Raising a 2-RDM bound without knowing the answer: two C–C π bonds and one C–H σ bond of 1,3-pentadiene

1,3-pentadiene (C₅H₈, SMILES C=C/C=C/C, with its heavy atoms numbered from the left). Bond lengths in Å: C1–C2, C3–C4 1.33; C1–H7 1.08. We keep 6 electrons in 6 localized RHF/6-31G* orbitals, and freeze the other 32. Filled in the mean field: 1 = σ(C1–H7), 2 = π(C3–C4), 3 = π(C1–C2). Empty: 4 = π*(C1–C2), 5 = π*(C3–C4), 6 = σ*(C1–H7).

H = Σ h_pq E_pq + ½ Σ (pq|rs)(E_pq E_rs − δ_qr E_ps), where E_pq = a_p†a_q + b_p†b_q, and a and b annihilate up and down electrons. Our bounds are for this finite model, defined by these rounded integrals, with h_pq = h_qp, (pq|rs) = (qp|rs) = (rs|pq) and all others zero. Repulsion integrals under 4 were replaced by their mean field. All energies are in millihartree.
h11 = −2394, h22 = −1558, h33 = −1971, h44 = −1695, h55 = −1226, h66 = −1485, h16 = −176, h23 = −56, h24 = 80, h25 = −129, h34 = −111, h35 = 66, h45 = 71
(11|11) = 701, (11|22) = 149, (11|33) = 369, (11|44) = 386, (11|55) = 152, (11|66) = 648, (22|22) = 448, (22|33) = 219, (22|44) = 232, (22|55) = 458, (22|66) = 152, (33|33) = 447, (33|44) = 457, (33|55) = 223, (33|66) = 369, (44|44) = 494, (44|55) = 235, (44|66) = 387, (55|55) = 495, (55|66) = 155, (66|66) = 651
(13|13) = 17, (14|14) = 23, (16|16) = 157, (23|23) = 8, (24|24) = 14, (25|25) = 130, (34|34) = 130, (35|35) = 13, (36|36) = 12, (45|45) = 10, (46|46) = 17
(11|16) = 5, (11|23) = −10, (11|24) = −34, (11|25) = 24, (11|34) = 107, (11|35) = −38, (11|45) = −17, (22|16) = 18, (22|23) = 4, (22|24) = 39, (22|25) = 5, (22|34) = −42, (22|35) = 35, (22|45) = 13, (33|16) = 74, (33|23) = 10, (33|24) = −36, (33|25) = 39, (33|35) = −37, (33|45) = 5, (44|16) = 84, (44|23) = 13, (44|24) = −40, (44|25) = 42, (44|34) = −11, (44|35) = −38, (44|45) = 8, (55|16) = 19, (55|24) = 42, (55|25) = −4, (55|34) = −41, (55|35) = 39, (55|45) = 13, (66|16) = −7, (66|23) = −9, (66|24) = −33, (66|25) = 25, (66|34) = 104, (66|35) = −38, (66|45) = −16
(13|14) = 19, (13|36) = 12, (13|46) = 15, (14|15) = −4, (14|36) = 14, (14|46) = 18, (16|24) = −9, (16|25) = 6, (16|34) = 35, (16|35) = −10, (16|45) = −6, (23|25) = 21, (23|34) = −21, (23|45) = 7, (24|35) = 11, (25|34) = −4, (25|35) = −7, (25|45) = 25, (34|35) = −8, (34|45) = −24, (36|46) = 14

We want a good lower bound on the energy E of the lowest singlet, and will compare with a trial state only at the end. The variational 2-RDM (two-electron reduced density matrix) lower bound, or bootstrap, is a semidefinite program. Its unknowns are the one- and two-body moments (expectation values), and it minimizes ⟨H⟩ under conditions that the true state meets. The moments that it finds, the minimizer, need not be those of any state. They can be taken real, and averaged over spin rotations and the changes of orbitals' signs that leave H unchanged. We start with the sum rules ⟨N⟩ = 6, ⟨E_pq N⟩ = 6⟨E_pq⟩ and ⟨S²⟩ = 0, and with ⟨O†O⟩ ≥ 0 for every O that removes two electrons (the P condition), adds two (Q) or moves one (G). At each step we try further conditions, going on to larger ones, up to a limit, if none gains much. We shortlist them by their results, and from that list keep the cheapest that gains at least nine tenths as much as the best.

For orbital 1, say, α1 = a1†a1, β1 = b1†b1, α1′ = 1 − α1, n1 = E11, m1 = 2 − n1, S1 is its spin, and z1, s1 and d1 project on zero, single and double occupation. Numbers are computed in floating point unless they are called proved. Proved bounds are rounded outwards. Unproved energies and gains can be off by 1 in their last digit, as we round them so that they add up. Working uses the printed numbers, an expectation value given without working uses the unrounded moments, and a 0 may be a small number rounded.

Step 1. P, Q and G give −7422.520. We show a few of the moments, rounded, in units of 10⁻⁴.
moment | meaning | minimizer
m3 | holes in π(C1–C2) | 808
n4 | electrons in π*(C1–C2) | 792
n5 | electrons in π*(C3–C4) | 731
m3n4 | holes in π(C1–C2) times electrons in π*(C1–C2) | 1530
m2n5 | holes in π(C3–C4) times electrons in π*(C3–C4) | 1382
m3n5 | holes in π(C1–C2) times electrons in π*(C3–C4) | 405
S2·S3 | spin correlation of π(C3–C4) and π(C1–C2) | −20
S4·S5 | spin correlation of π*(C1–C2) and π*(C3–C4) | −18
S3·S5 | spin correlation of π(C1–C2) and π*(C3–C4) | −17
E43² | a pair from π(C1–C2) to π*(C1–C2) | −3691
E52² | a pair from π(C3–C4) to π*(C3–C4) | −3535
E61² | a pair from σ(C1–H7) to σ*(C1–H7) | −1792

Erdahl's T1 condition is ⟨O†O + OO†⟩ ≥ 0 for any sum O of products of three annihilators. The three-body terms cancel. T2 is like T1, but for products of a creator followed by two annihilators. The negative eigenvalues of the whole T1 matrix, over spin orbitals, add up to −947 in those units, with most weight on products of the orbitals 245 (11%), 345 (10%), 235 (10%) and 234 (9%). Those of T2 add up to −4929, led by 4†34 (5%), 3†25 (4%), 5†34 (4%) and 4†25 (4%).

To find the numbered tests, we scan thousands of simple inequalities at the minimizer, and pick a few that it breaks, favouring short ones with a large estimated gain.

(1) W = 2 S1·S6 + S1·S3 vanishes unless σ(C1–H7) has an unpaired electron. If only orbital 6 has one too, W ≥ −3/2, and if only 3 has, W ≥ −¾. If both have, W is ¾ in the quartet and −¾ ± ½√3 in the doublets. So, rounding down, W ≥ −(13/8) s1.
⟨(13/8) s1 + 2 S1·S6 + S1·S3⟩ = (13/8)(7) + 2(−6) + (−8) ≈ −8.6, which is impossible.

(2) This tests the amplitude for moving two electrons from σ(C1–H7) and π*(C1–C2) to π(C1–C2) and σ*(C1–H7) with the T2 operators u = b1†a1a6, v = b1†a3a4 and w = b3†a1a4, writing (u,v) for ⟨u†v + vu†⟩.
(u,u) = ⟨α1β1′α6 + α1′β1α6′⟩ = ⟨½ m1 − z1 + ⅔ S1·S6⟩ = ½(186) − 89 + ⅔(−6) = 0
(v,v) = ⟨β1′α3α4 + β1α3′α4′⟩ = ⟨½ m3 − ¼ m1m3 + ¼ m1n4 − ¼ m3n4 + ⅓ S1·S3 + ⅓ S1·S4 + ⅓ S3·S4⟩ = ½(808) − ¼(84) + ¼(93) − ¼(1530) + ⅓(−8) + ⅓(4) + ⅓(4) = 23.75
(w,w) = ⟨α1β3′α4 + α1′β3α4′⟩ = ⟨½ m1 − ¼ m1m3 − ¼ m1n4 + ¼ m3n4 + ⅓ S1·S3 + ⅓ S1·S4 + ⅓ S3·S4⟩ = ½(186) − ¼(84) − ¼(93) + ¼(1530) + ⅓(−8) + ⅓(4) + ⅓(4) ≈ 431
(u,v) = ⟨a1†a6†a4a3⟩ = ⟨⅙ E13E64 − ⅙ E63E14⟩ = ⅙(−10) − ⅙(−2) ≈ −1.3
(u,w) = ⟨−a6†b3†b1a4⟩ = ⟨−⅓ E31E64 − ⅙ E61E34⟩ = −⅓(−292) − ⅙(175) ≈ 68
(v,w) = ⟨−a3†b3†b1a1⟩ = ⟨−½ E31²⟩ = −½(101) = −50.5
For O = 8u − 2v − w, (O,O) = 64(0) + 4(23.75) + 431 − 32(−1.3) − 16(68) + 4(−50.5) ≈ −722, which is impossible.

T2′ extends T2 by letting each of its two squares add its own single annihilators, on any of the same orbitals, to O. Braces limit O to some orbitals. Three sets in braces give the orbitals for each of O's three factors. Doublet or quartet limits O to that spin.
A condition's cost is its number of Lagrange multipliers: one for an equation or inequality, and r(r + 1)/2 for each spin block with r rows, which makes 2034 for P, Q and G. Its least eigenvalue is that of its matrix at the current minimizer, in the moments' units, with a row for each distinct product of operators. Its gain is the rise in the bound when we add it and solve again.
To search for good orbitals for a type of condition, we estimate the gains of many choices, solve with up to three of the most promising, and list the best. Other candidates may just take the orbitals of a numbered test. In all we solve with 13 conditions, and list 7.
condition | cost | least eigenvalue | gain
(2) alone | 1 | – | 0.421
(1) alone | 1 | – | 0.068
(1) for every choice of orbitals | 120 | – | 0.092
T1 on {2,3}{2,3,5}{2,4,5} | 146 | −53 | 1.175
quartet T2 on {2,4,5}†{2,4,5}{3,4,5} | 171 | −54 | 1.130
T1 on {2,3,4,5} | 220 | −60 | 1.355
T2′ on {2,5}†{2}{3,4,5} | 231 | −29 | 0.410
We keep T1 on {2,3,4,5}, and the bound rises to −7421.165.

Step 2. From here on we mostly pick moments that have changed a lot, or that a test below depends on.
moment | meaning | last minimizer | minimizer
m1 | holes in σ(C1–H7) | 186 | 185
m1m3 | holes in σ(C1–H7) times holes in π(C1–C2) | 84 | 88
m2m3 | holes in π(C3–C4) times holes in π(C1–C2) | 359 | 119
m2n4 | holes in π(C3–C4) times electrons in π*(C1–C2) | 367 | 128
E54 | an electron from π*(C1–C2) to π*(C3–C4) | −193 | −217

The negative eigenvalues of T1 add up to −371, led by 146 (15%), 136 (13%), 134 (10%) and 346 (8%). Those of T2 add up to −2211, led by 3†16 (5%), 4†16 (5%), 6†16 (4%) and 1†16 (4%).

(3) The spin of σ(C1–H7) can't pair fully with π(C1–C2) and σ*(C1–H7) at once. They have spin j ≤ 1, and its product with a spin ½ is at least −(j + 1)/2. So S1·(S3 + S6) ≥ −s1.
⟨s1 + S1·S3 + S1·S6⟩ = 7 + (−8) + (−5) = −6, which is impossible.

(4) This tests the amplitude for moving two electrons from σ(C1–H7) and π*(C1–C2) to π(C1–C2) and σ*(C1–H7) with the T2 operators u = a3†a1a6, v = b1†b3a6 and w = b4†a6b6.
(u,u) = ⟨α1α3′α6 + α1′α3α6′⟩ = ⟨½ m1 − ¼ m1m3 − ¼ m1n6 + ¼ m3n6 − ⅓ S1·S3 + ⅓ S1·S6 − ⅓ S3·S6⟩ = ½(185) − ¼(88) − ¼(362) + ¼(87) − ⅓(−8) + ⅓(−5) − ⅓(7) ≈ 0.4
(v,v) = ⟨β1′β3α6 + β1β3′α6′⟩ = ⟨½ m3 − ¼ m1m3 + ¼ m1n6 − ¼ m3n6 − ⅓ S1·S3 + ⅓ S1·S6 − ⅓ S3·S6⟩ = ½(804) − ¼(88) + ¼(362) − ¼(87) − ⅓(−8) + ⅓(−5) − ⅓(7) ≈ 447
(w,w) = ⟨β4′α6β6 + β4α6′β6′⟩ = ⟨½ n4 + d6 − ½ n4n6⟩ = ½(786) + 88 − ½(97) = 432.5
(u,v) = ⟨a3†b3†b1a1⟩ = ⟨½ E31²⟩ = ½(91) = 45.5
(u,w) = ⟨−a3†b6†b4a1⟩ = ⟨−⅓ E31E64 − ⅙ E61E34⟩ = −⅓(−295) − ⅙(167) = 70.5
(v,w) = ⟨−b1†b6†b4b3⟩ = ⟨−⅙ E13E64 + ⅙ E63E14⟩ = −⅙(−9) + ⅙(0) = 1.5
For O = 9u − v − w, (O,O) = 81(0.4) + 447 + 432.5 − 18(45.5) − 18(70.5) + 2(1.5) ≈ −1173, which is impossible.

Occupation probabilities are only the diagonal of a density matrix: each pattern of up and down electrons on the orbitals gets a nonnegative probability. Higher moments are chosen to make the least eigenvalue as large as possible, even where kept conditions share them.
We solve with 17 conditions, and list 7.
condition | cost | least eigenvalue | gain
(4) alone | 1 | – | 1.004
occupation probabilities of {1,3,4} | 36 | −0.13 | 0.031
T1 on {1,3,6} | 37 | −5.9 | 0.230
(3) for every choice of orbitals | 60 | – | 0.111
T2′ on {3,4}†{1,6}{1,6} | 139 | −21 | 0.850
T1 on {1,3,4,6} | 220 | −21 | 1.345
T2 on {1,3,6} | 423 | −13 | 0.339
We keep T1 on {1,3,4,6}, and the bound rises to −7419.820.

Step 3.
moment | meaning | last minimizer | minimizer
m1n5 | holes in σ(C1–H7) times electrons in π*(C3–C4) | 136 | 312
m3n6 | holes in π(C1–C2) times electrons in σ*(C1–H7) | 87 | 37
n5n6 | electrons in π*(C3–C4) times electrons in σ*(C1–H7) | 135 | 303
S1·S3 | spin correlation of σ(C1–H7) and π(C1–C2) | −8 | −13
E63² | a pair from π(C1–C2) to σ*(C1–H7) | 107 | −113

The negative eigenvalues of T1 add up to −598, led by 226 (21%), 155 (20%), 236 (7%) and 145 (6%). Those of T2 add up to −3780, led by 5†26 (13%), 2†15 (13%), 5†25 (4%) and 1†22 (3%).

(5) This tests the amplitude for moving a pair from σ(C1–H7) to π(C1–C2) with the T2 operators u = b3†a1a6 and v = b1†a3a6.
(u,u) = ⟨α1β3′α6 + α1′β3α6′⟩ = ⟨½ m1 − ¼ m1m3 − ¼ m1n6 + ¼ m3n6 + ⅓ S1·S3 + ⅓ S1·S6 + ⅓ S3·S6⟩ = ½(180) − ¼(43) − ¼(324) + ¼(37) + ⅓(−13) + ⅓(−7) + ⅓(3) ≈ 1.8
(v,v) = ⟨β1′α3α6 + β1α3′α6′⟩ = ⟨½ m3 − ¼ m1m3 + ¼ m1n6 − ¼ m3n6 + ⅓ S1·S3 + ⅓ S1·S6 + ⅓ S3·S6⟩ = ½(780) − ¼(43) + ¼(324) − ¼(37) + ⅓(−13) + ⅓(−7) + ⅓(3) ≈ 445
(u,v) = ⟨−a3†b3†b1a1⟩ = ⟨−½ E31²⟩ = −½(91) = −45.5
For O = 12u + v, (O,O) = 144(1.8) + 445 + 24(−45.5) ≈ −388, which is impossible.

(6) W = 2 S1·S3 + S1·S6 vanishes unless σ(C1–H7) has an unpaired electron. If only orbital 3 has one too, W ≥ −3/2, and if only 6 has, W ≥ −¾. If both have, W is ¾ in the quartet and −¾ ± ½√3 in the doublets. So, rounding down, W ≥ −(13/8) s1.
⟨(13/8) s1 + 2 S1·S3 + S1·S6⟩ = (13/8)(16) + 2(−13) + (−7) = −7, which is impossible.

We can ask that a few orbitals have a positive reduced density matrix, with only the electron numbers and spins that the other orbitals can complete. Its higher moments are new unknowns, shared with any other condition on those orbitals. A density matrix has a row for each allowed state.
We solve with 32 conditions, and list 12. From a long list like this one we also drop some at random, but never the best of all.
condition | cost | least eigenvalue | gain
(5) alone | 1 | – | 0.128
(6) alone | 1 | – | 0.045
(4) alone | 1 | – | 0.025
density matrix of {1,3,6} | 105 | −0.35 | 0.150
density matrices of {1,3,6} and {2,5,6} | 210 | −5.3 | 0.159
T2 on {1,3,6} | 423 | −4.2 | 0.134
quartet T2 on {1,3,4,6}†{1,3,5,6}{2,3,5,6} | 820 | −8.2 | 0.168
density matrices of {1,3,4,6} and {2,3,4,5} | 1720 | −0.16 | 0.456
quartet T2 on {1,2,5,6}†{1,3,4,5,6}{2,3,4,5,6} | 1830 | −57 | 0.236
all of T1 | 2695 | −70 | 0.367
T2′ on {2,3,4,5} | 2928 | −5.3 | 0.257
T2′ on {2,4,5,6}†{2,5,6}{1,2,3,5} | 4944 | −94 | 0.136
The last addition has cut the gain of (4) from 1.004 to 0.025. We keep the density matrices of {1,3,4,6} and {2,3,4,5}, and the bound rises to −7419.364.

Step 4.
moment | meaning | last minimizer | minimizer
n5 | electrons in π*(C3–C4) | 720 | 717
m1n4 | holes in σ(C1–H7) times electrons in π*(C1–C2) | 57 | 40
S1·S5 | spin correlation of σ(C1–H7) and π*(C3–C4) | 4 | 1
E43² | a pair from π(C1–C2) to π*(C1–C2) | −3595 | −3606
E64E56 | electrons from π*(C1–C2) to σ*(C1–H7) and from σ*(C1–H7) to π*(C3–C4) | −30 | −37

The negative eigenvalues of T1 add up to −564, led by 226 (25%), 155 (24%), 236 (7%) and 125 (7%). Those of T2 add up to −3505, led by 5†26 (16%), 2†15 (16%), 6†55 (4%) and 1†22 (4%).

(7) This tests the amplitude for moving an electron from π*(C1–C2) to π*(C3–C4) with the T2 operators u = b6†a4a6, v = b6†a5a6 and w = b5†a4a5.
(u,u) = ⟨α4α6β6′ + α4′α6′β6⟩ = ⟨½ n6 − d6 + ⅔ S4·S6⟩ = ½(171) − 75 + ⅔(−12) = 2.5
(v,v) = ⟨α5α6β6′ + α5′α6′β6⟩ = ⟨½ n6 − d6 + ⅔ S5·S6⟩ = ½(171) − 75 + ⅔(−1) ≈ 9.8
(w,w) = ⟨α4α5β5′ + α4′α5′β5⟩ = ⟨½ n5 − d5 + ⅔ S4·S5⟩ = ½(717) − 329 + ⅔(−27) = 11.5
(u,v) = ⟨a5†a4α6 − a5†a4β6⟩ = ⟨−⅙ E54n6 − ⅓ E64E56⟩ = −⅙(1) − ⅓(−37) ≈ 12.2
(u,w) = ⟨−a5†b6†b5a6⟩ = ⟨⅔ S5·S6⟩ = ⅔(−1) ≈ −0.7
(v,w) = ⟨a6†b5†b6a4⟩ = ⟨⅙ E54n6 + ⅓ E64E56⟩ = ⅙(1) + ⅓(−37) ≈ −12.2
For O = 2u − 2v − w, (O,O) = 4(2.5) + 4(9.8) + 11.5 − 8(12.2) − 4(−0.7) + 4(−12.2) ≈ −83, which is impossible.

We solve with 14 conditions, and list 10.
condition | cost | least eigenvalue | gain
occupation probabilities of {4,5,6} | 36 | 0.15 | 0.000
density matrix of {4,5,6} | 105 | −0.87 | 0.014
density matrices of {1,2,5}, {1,4,5}, {2,5,6} and {4,5,6} | 420 | −6.1 | 0.019
T2 on {4,5,6} | 423 | −9.9 | 0.008
quartet T2 on {2,4,5,6}†{2,3,4,5}{1,3,4,5,6} | 1596 | −71 | 0.022
all of T1 | 2695 | −79 | 0.038
quartet T2 on {2,3,4,5,6}†{1,3,4,5,6}{2,3,4,5,6} | 2850 | −76 | 0.026
T2′ on {1,2,5,6}†{2,4,5}{1,2,3,5,6} | 7962 | −175 | 0.028
T2′ on {1,2,3,4,5} | 10455 | −162 | 0.044
T2′ on {1,2,4,5,6}†{2,3,4,5}{1,2,4,5,6} | 16513 | −183 | 0.138
We keep T2′ on {1,2,4,5,6}†{2,3,4,5}{1,2,4,5,6}, and the bound rises to −7419.226.

We stop here, as the conditions' gains have become small next to their total so far.

How much is still missing? The bound has risen by 3.294, while the sum of T2's negative eigenvalues, in units of 10⁻⁴, has gone from −4929 to −76. But that sum can't see what T2 itself misses, so a small one doesn't mean a small gap. To know, we need an upper bound.
A configuration lists the number of electrons in each orbital. The upper bound comes from a trial state, here the lowest singlet eigenvector, at −7419.144. Its main configurations, with their weights rounded down, are 222000 91.9%, 220200 3.2%, 202020 3.0%, 022002 0.68%, 211110 0.32%, 220110 0.16%. So the gap was 3.376 and is now 0.082, with 98% of it closed.

These four additions cost 18673. Leaving out each addition in turn would lose 0.000, 0.000, 0.095 and 0.138. So T1 on {2,3,4,5}, for one, could now be dropped. For comparison, P, Q and G would leave 0.309 with all of T1 at a cost of 2695, or 0.026 with all of T2′ at a cost of 30201.

For the conditions that we kept, the Lagrange multipliers write H as a constant plus terms with nonnegative expectation values (a sum-of-squares certificate, too long to print). Rounding them and the trial state, checking in exact arithmetic and rounding the result outwards proves −7419.227 ≤ E ≤ −7419.143.
Evaluating the certificate in the trial state shows where the remaining gap is, rounded so as to add up: 0.001 in P, 0.011 in Q, 0.033 in G, 0.016 in the density matrices of {1,3,4,6} and {2,3,4,5} and 0.021 in T2′ on {1,2,4,5,6}†{2,3,4,5}{1,2,4,5,6}. The other conditions have under 0.001 each.